Weighted clusters for the spin-1/2 Heisenberg model in a field on the star lattice with centred dodecagons, J = (1, 1, 1), h = 0.8

Spins 1/2 sit on the infinite star lattice with centred dodecagons. Its 2D cell has seven sites (A, B1 to B6), and B5(1,−1) is B5 shifted by (1,−1) cells. Each cell's 21 bonds form three symmetry classes:
class 1, J₁ = 1: B1–B2, B1–B3, B2–B3, B4–B5, B4–B6, B5–B6 (making triangles)
class 2, J₂ = 1: B1–B5(1,−1), B2–B4, B3–B6(1,0) (making dimers)
class 3, J₃ = 1: A–B1(0,1), A–B1(−1,1), A–B2, A–B2(0,1), A–B3, A–B3(−1,1), A–B4, A–B4(0,1), A–B5, A–B5(1,0), A–B6(1,0), A–B6(0,1) (spokes, making a connected net)
H = Σ J Sᵢ·Sⱼ − h Σ Sᶻᵢ counts each bond once, with h = 0.8 and ħ = 1. Bound the ground-state energy per site, e.

Bounds are rounded outwards (lower ones down, upper ones up), and the levels in the term-by-term sum down. Unless stated otherwise, gaps and percentages come from the printed numbers.

Let c₁, c₂, c₃ be the means of ⟨S·S⟩ over each class and m(A), m(B) those of ⟨Sᶻ⟩ over each letter's sites. Then e = (6/7)c₁ + (3/7)c₂ + (12/7)c₃ − (4/35)m(A) − (24/35)m(B). Let each bond take the field (1/15)|J| from an A site and 0.16 |J| from a B site. One bond splits by its total Sᶻ, with levels −0.75, 0.25, 0.09, 0.41 in classes 1 and 2; −0.25 ± √(0.5² + (7/150)²), 41/300, 109/300 in class 3. Term by term, e ≥ −(9/7) × 0.75 − (12/7) × 0.7522 > −2.2538.

Any state bounds e from above. These repeat a unit along the given cell vectors, perhaps with commuting or disjoint gates on top, so that interval arithmetic can evaluate them on the infinite lattice.
optimized unit | repeated by | e ≤
28 unentangled spins | (2,−4) (1,0) | −0.4359
seven spins with 21 commuting gates exp(−iθSᶻSᶻ), one a bond, in local axes | (1,0) (0,1) | −0.5225
one 14-site cluster | (1,0) (1,−2) | −0.5317
one 16-site and one 12-site cluster joined by five 4-site gates | (2,−2) (1,1) | −0.5509

For Anderson's cluster bound, spread one cell's total couplings, 6 for c₁, 3 for c₂, 12 for c₃, −0.8 for m(A) and −4.8 for m(B), over the matching terms in a cluster, to make an operator W. Averaged over its symmetry copies, ⟨W⟩ = 7e in the ground state, so e ≥ λ/7 for its lowest eigenvalue λ. The weights can be tuned, and other terms added with weights that cancel over equivalent places, since neither changes that average. These are six of 50 clusters tried with tuned weights, each the best trade-off of bound and simplicity in its size range, except V, picked as a weaker contrast:
I, B1 with its five neighbours: B1, B5(1,−1), B2, B3, A(0,−1), A(1,−1)
II, B1 with four of its five neighbours and three further sites: B1, B2, B3, A, A(0,−1), A(1,−1), B4, B6(1,0)
III, a triangle with seven of its 13 neighbours: B1, B2, A(0,−1), B3, B4, B5(1,−1), A, A(1,−1), B6, B6(1,−1)
IV, a triangle with nine of its 13 neighbours: B1, B2, A(0,−1), B3, B4, B5(1,−1), A, A(1,−1), B6, B6(1,−1), B3(−1,0), B3(0,−1)
V, a class-2 bond with its six neighbours and four further sites: B1, B5(1,−1), A(0,−1), A(1,−1), B2, B3, B4(1,−1), B6(1,−1), B4, B3(0,−1), B6(1,0), B2(1,−1)
VI, a triangle with nine of its 13 neighbours and two further sites: B1, B2, A(0,−1), B3, B4, B5(1,−1), A, A(1,−1), B6, B6(1,−1), B3(−1,0), B3(0,−1), B5, B4(1,−1)

The table has certified lower bounds on e, with the number of free weights in brackets. The gap is from a row's best bound to the best trial state's energy, relative to that energy's magnitude, 0.5509.
cluster | sites | bonds by class | equal weights | tuned weights | added pair terms | added three-site terms | gap | seconds
I | 6 | 3+1+6 | −0.8517 | −0.7143 (5) | −0.7129 (11) | −0.6996 (21) | 27% | 0.4
II | 8 | 3+2+10 | −0.7994 | −0.6880 (8) | −0.6840 (24) | −0.6736 (80) | 22% | 2
III | 10 | 5+2+12 | −0.7928 | −0.6645 (11) | −0.6577 (35) | −0.6472 (129) | 17% | 11
IV | 12 | 5+4+14 | −0.7848 | −0.6464 (14) | −0.6388 (52) | not run | 16% | 9
V | 12 | 6+5+12 | −0.7921 | −0.6579 (6) | −0.6529 (20) | −0.6413 (72) | 16% | 13
VI | 14 | 9+4+16 | −0.7439 | −0.6332 (18) | −0.6274 (76) | not run | 14% | 35
On VI, tuned weights close 57% of the gap from −0.7439 and added pair terms 3.0%.

Number the sites of V from 1 to 12. Each row's terms share its weight evenly.
for | terms | equal weight | mean in a ground state of that W | tuned weight
c₁ | 1–5, 1–6, 2–7, 2–8 | 4 | −0.013 | 4.73
c₁ | 5–6, 7–8 | 2 | −0.693 | 1.27
c₂ | 1–2 | 0.6 | 0.247 | 1.86
c₂ | 5–9, 6–11, 7–12, 8–10 | 2.4 | −0.056 | 1.14
c₃ | 1–3, 1–4, 2–3, 2–4 | 4 | −0.341 | 6.06
c₃ | 3–5, 3–8, 4–6, 4–7 | 4 | −0.093 | 3.95
c₃ | 3–9, 3–10, 4–11, 4–12 | 4 | −0.344 | 1.99
m(A) | 3, 4 | −0.8 | −0.288 | −0.8
m(B) | 1, 2 | −0.96 | 0.401 | −2.66
m(B) | 5, 6, 7, 8 | −1.92 | −0.001 | −2.19
m(B) | 9, 10, 11, 12 | −1.92 | 0.444 | 0.05
Equal weights let c₁ be −0.693 on 5–6 but −0.013 on the equivalent 1–5. Tuning gives these two terms the weights 0.64 and 1.2, and both means become −0.165 in a mixture of the tuned W's lowest states. For total Sᶻ = −1, 0, 1, 2, 3, W's lowest levels are −4.5026, −4.5645, −4.6055, −4.6041, −4.5239, and no other sector goes below the least of them. With these rounded weights, interval Cholesky factorization proves W ≥ −4.6056, so e ≥ −0.6580. The table's −0.6579 comes from a separate certificate, with the weights tuned to seven decimals.

That optimum still tells apart operators that the lattice makes equivalent. Added terms equalize the sets (a), (b) and (c) in turn, each the best of up to four tried, using five of the 14 further free weights.
set | added terms | mean just before its turn | weight
(a) | SˣSˣ + SʸSʸ on 1–7, 1–8, 2–5, 2–6 | 0.060 | 0.81
(a) | SˣSˣ + SʸSʸ on 1–9, 1–11, 2–10, 2–12 | 0.074 | −0.26
(a) | SˣSˣ + SʸSʸ on 5–11, 6–9, 7–10, 8–12 | 0.011 | −0.55
(b) | SˣSˣ + SʸSʸ on 1–5, 1–6, 2–7, 2–8 | −0.123 | −0.91
(b) | SˣSˣ + SʸSʸ on 5–6, 7–8 | −0.108 | 0.91
(c) | Sᶻ₁Sᶻ₇, Sᶻ₁Sᶻ₈, Sᶻ₂Sᶻ₅, Sᶻ₂Sᶻ₆ | 0.054 | 0.32
(c) | Sᶻ₁Sᶻ₉, Sᶻ₁Sᶻ₁₁, Sᶻ₂Sᶻ₁₀, Sᶻ₂Sᶻ₁₂ | 0.058 | 0.09
(c) | Sᶻ₅Sᶻ₁₁, Sᶻ₆Sᶻ₉, Sᶻ₇Sᶻ₁₀, Sᶻ₈Sᶻ₁₂ | 0.035 | −0.41
The eleven earlier weights are now 5.65, 0.35, 2.19, 0.81, 6.35, 3.73, 1.92, −0.8, −3.28, −1.62, 0.1. With this rounding, W ≥ −4.5852, so e ≥ −0.6551, a gain of 0.0029. With unrounded weights, the three steps bring 55%, 27% and 18% of the gain. The table's −0.6529 comes from a separate certificate, with all 20 free weights tuned to seven decimals.

The best lower bound is the table's entry for VI with added pair terms, whose certificate isn't printed. So −0.6274 ≤ e ≤ −0.5509, which is 0.1150 to 0.1915 below the unentangled state's −0.4359.
uncertified mean | optimum of cluster VI | best trial state | difference × coefficient in e
c₁ | −0.1587 | −0.1084 | 0.0431
c₂ | −0.1927 | −0.1657 | 0.0116
c₃ | −0.1846 | −0.1591 | 0.0437
m(A) | −0.2262 | −0.3697 | 0.0164
m(B) | 0.1722 | 0.2283 | −0.0385
The last column adds up to 0.0763, which differs from cluster VI's gap of 0.0765 owing to rounding.

Retuning cluster IV, without added terms, at other values of h gives these bounds, beside some of its uncertified means:
h | e ≥ | m(A) | m(B)
0.2 | −0.6016 | −0.08 | 0.05
0.4 | −0.6113 | −0.13 | 0.09
0.6 | −0.6259 | −0.17 | 0.13
1 | −0.6714 | −0.24 | 0.20
1.2 | −0.7010 | −0.26 | 0.23
1.6 | −0.7911 | −0.35 | 0.42
Used as a trial state at another h, the original ground state has energy e + (−(1/7)m(A) − (6/7)m(B))(h − 0.8), which can't be below that row's bound. Since e ≤ −0.5509, h = 1.6 gives (1/7)m(A) + (6/7)m(B) ≤ (−0.7911 + 0.5509)/(−0.8) ≤ 0.301 and h = 0.2 gives (1/7)m(A) + (6/7)m(B) ≥ (−0.6016 + 0.5509)/0.6 ≥ −0.085.